Bazley's matrices for the lowest S state of two particles of masses 5/4 and 1 around a charge 3

In the continuum, with a fixed nucleus, in units of 1/3 bohr and 9 hartree,
H = 0.4p₁² + p₂²/2 − 1/r₁ − 1/r₂ + 1/(3r₁₂).
Bound E, the bottom of the spectrum with L = 0 and even parity.

Final and intermediate bounds are rounded outwards (lower ones down, upper ones up), with their coefficients rounded in the safe direction. Gaps come from the printed bounds.

1. No repulsion. The lowest S levels Eₖ are −9/8 (1s1s), −3/4 (1s2s), −49/72 (1s3s), −21/32 (1s4s) and −21/32 (2s1s), with the continuum at −5/8, so E ≥ −1.125. The radial functions, before normalizing, are
1s of particle 1: e^(−5r/4); 1s of particle 2: e^(−r); 2s of particle 2: (2 − r)e^(−r/2); 3s of particle 2: (27 − 18r + 2r²)e^(−r/3).

2. The matrix B of r₁₂. With x < y the two radii, r₁₂'s Legendre series contains (x²/(3y) + y)P₀. Call the radial integrals Dₖ. For example, particle 1's 1s cloud, spherically averaged, lies at a mean distance r + 0.64/r − (0.64/r + 0.4)e^(−5r/2) from a point at radius r.
B₁₁ = D₀ ≈ 1.97846
B₁₂ = D₀ ≈ −0.478088
B₂₂ = D₀ ≈ 6.14199
B₁₃ = D₀ ≈ −0.203058
B₂₃ = D₀ ≈ −1.81467
B₃₃ = D₀ ≈ 13.5659

3. Projecting the repulsion. On any span of these states, 1/(3r₁₂) ≥ B⁻¹/3 by Cauchy–Schwarz, while states outside it keep at least the next bare level. With 1s1s alone, B₁₁ ≤ 1.9785 gives E ≥ min(−9/8 + 1/(3·1.9785), −3/4) ≥ −0.9566.
For more states, let M = 3B + diag(1/(Eₖ − e)). By Sylvester's law of inertia, the projected operator has as many levels below e as there are Eₖ < e, less the number of M's negative pivots. Each M below comes from the rounded B, and its pivots have the same signs with the exact B.
With 1s2s added, at e = −0.9541, above one bare level, M ≈ [0.08400, −1.434264; −1.434264, 23.32553] has pivots 0.084, −1.16. So E ≥ −0.9541.
With 1s3s added, at e = −0.9535, above one bare level, M ≈ [0.10448, −1.434264, −0.609174; −1.434264, 23.33997, −5.44401; −0.609174, −5.44401, 44.3614] has pivots 0.10, 3.65, −11.4. So E ≥ −0.9535.
Likewise, at e = −0.6932, above two bare levels, M ≈ [3.61949, −1.434264, −0.609174; −1.434264, 0.82034, −5.44401; −0.609174, −5.44401, 119.7838] has pivots 3.62, 0.25, −8.59, so the second S level is at least −0.6932.

4. A trial state. Couple the orbitals e^(−4r) (s) and e^(−3r) (s), which have ⟨p²⟩ = 16 and 9, and ⟨1/r⟩ = 4 and 3.
The first has the potential 1/r − (1/r + 4)e^(−8r), which over the second's radial density 108r²e^(−6r) gives F⁰ ≈ 3 − 0.551020 − 0.314869 = 2.134111.
Multiplying the exponents by t gives ⟨H⟩ ≤ 10.9t² − 6.288629t, whose minimum at t ≈ 0.2885 proves E ≤ −0.9070.

Result: −0.9535 ≤ E ≤ −0.9070. Relative to the trial energy's rise above step 1, 0.218, the gaps are 22.8% (one state), 21.6% (two states) and 21.3% (three states). A large basis gives −0.9138 (uncertified), 0.0397 above the lower bound and 0.0068 below the upper. Removing the outer particle within this sector takes between 2.53 and 2.96 hartrees.